Bosons at fillings 1, 2 and 10 of the lowest Landau level, between two metal gates

Spinless bosons on the infinite plane are confined to the lowest Landau level, with ν particles per flux quantum. Lengths are in magnetic lengths. Metal planes lie at distance 0.8 on both sides. The pair potential is v(r) = Σⱼ (−1)ʲ/√(r² + 2.56j²), summed over all integers j, with transform v̂(k) = 2π tanh(0.8k)/k. We bound ε, the least interaction energy per particle less the uniform mean field, in this projected model.

Bounds are rounded outwards: lower ones and their terms down, and upper ones (the trial states' energies) up. Gaps and percentages come from the printed numbers.

The guiding centres Rⱼ have a structure factor s = ⟨|Σⱼ exp(ik·Rⱼ)|²⟩/N ≥ 0, averaged over angles and without the mean density's peak. Write x = k² and [f] = ∫s f exp(−x/2) dx. A particle has on average aₘ = 2ν − 2(−1)ᵐ + [Lₘ] ≥ 0 partners of relative angular momentum m, with Laguerre's Lₘ(x). The statistics make aₘ = 0 for odd m. With U = v̂/(4π), ε = ε₀ + [U]/2, where ε₀ = −½∫U exp(−x/2) dx = −0.3059, rounded down. Since s ≥ 0, any W ≤ U has [W] ≤ [U]. A certificate is a W whose moment the constraints bound from below. Interval arithmetic proves each inequality for all x > 0.

ν = 1.
W = −0.044L₁ + 0.0091L₃ + 0.0056L₄ + 0.0021L₅ = −0.0272 − 0.0162x + 0.0819x²/2 − 0.0525x³/6 + 0.0161x⁴/24 − 0.0021x⁵/120 ≤ U

x | 0.5 | 1 | 2 | 4 | 6.5 | 10 | 14
U | 0.3622 | 0.3320 | 0.2869 | 0.2304 | 0.1896 | 0.1561 | 0.1330
W | −0.0261 | −0.0105 | 0.0444 | 0.1570 | 0.1891 | 0.1141 | 0.1210

So [W] = 0.0768 + 0.0544ν + 0.0056a₄, and ε ≥ −0.3059 + 0.0656 = −0.2403.

ν = 2.
W = −0.033L₁ + 0.006L₃ = −0.027 + 0.015x + 0.018x²/2 − 0.006x³/6 ≤ U

x | 0.5 | 1 | 2 | 4 | 7.4 | 10 | 15
U | 0.3622 | 0.3320 | 0.2869 | 0.2304 | 0.1791 | 0.1561 | 0.1286
W | −0.0174 | −0.0040 | 0.0310 | 0.1130 | 0.1716 | 0.0230 | −1.152

So [W] = 0.054 + 0.054ν, and ε ≥ −0.3059 + 0.0810 = −0.2249.

ν = 10. Use the same certificate.

So [W] = 0.054 + 0.054ν, and ε ≥ −0.3059 + 0.2970 = −0.0089.

From above, a condensate with one vortex in each cell of area 2π has ε = νΣU(G²) exp(−G²/2), over nonzero reciprocal vectors. The triangular lattice's first shells, of six each, have G² = 4π/√3 times 1, 3 and 4, where U = 0.1807, 0.1071 and 0.09278. The table sums all shells, unrounded. Laughlin's 1/p state has aₘ = 0 for m < p, so its energy is at most the largest that the constraints then allow.

State | ν = 1 | ν = 2 | ν = 10
triangular vortex lattice | 0.029 | 0.058 | 0.289
square vortex lattice | 0.035 | 0.069 | 0.344
domains of Laughlin's 1/2 and a vortex lattice | 0.052 (lattice at ν = 5/4) | 0.132 (lattice at ν = 9/4) | –

Optimized lower bounds follow, first from the pair constraints up to a given m, and last with one group of them left out.

Constraints | ν = 1 | ν = 2 | ν = 10 | Time
s ≥ 0 alone | −0.306 | −0.306 | −0.306 | –
m ≤ 1 | −0.306 | −0.306 | −0.306 | 0.09 s
m ≤ 3 | −0.250 | −0.222 | 0.003 | 0.04 s
m ≤ 5 | −0.240 | −0.213 | 0.016 | 0.05 s
m ≤ 7 | −0.240 | −0.213 | 0.016 | 0.07 s
m ≤ 11 | −0.239 | −0.211 | 0.019 | 0.07 s
m ≤ 15 | −0.238 | −0.210 | 0.019 | 0.1 s
m ≤ 19 | −0.238 | −0.210 | 0.019 | 0.1 s
m ≤ 19 without the statistics' zeros | −0.306 | −0.306 | −0.306 | –
m ≤ 19 without aₘ ≥ 0 | −0.249 | −0.220 | 0.011 | –

With gaps relative to |ε₀|:
At ν = 1, −0.238 ≤ ε ≤ 0.029 (87%).
At ν = 2, −0.210 ≤ ε ≤ 0.058 (88%).
At ν = 10, 0.019 ≤ ε ≤ 0.289 (88%).

The first amplitudes at the relaxations' optima are uncertified, and 0 means under 0.0005.

m | 0 | 2 | 4 | 6
pseudopotential Vₘ | 0.341 | 0.0107 | 0.00126 | 0.000228
ν = 1: aₘ with pair constraints | 0.72 | 7.38 | 0 | 4.36
in the best trial state | 2.32 | 6.13 | 0 | 8.57
ν = 2: aₘ with pair constraints | 3.03 | 13.55 | 0 | 12.36
in the best trial state | 4.64 | 12.26 | 0 | 17.14
ν = 10: aₘ with pair constraints | 21.58 | 62.65 | 0 | 80.25
in the best trial state | 23.19 | 61.31 | 0 | 85.71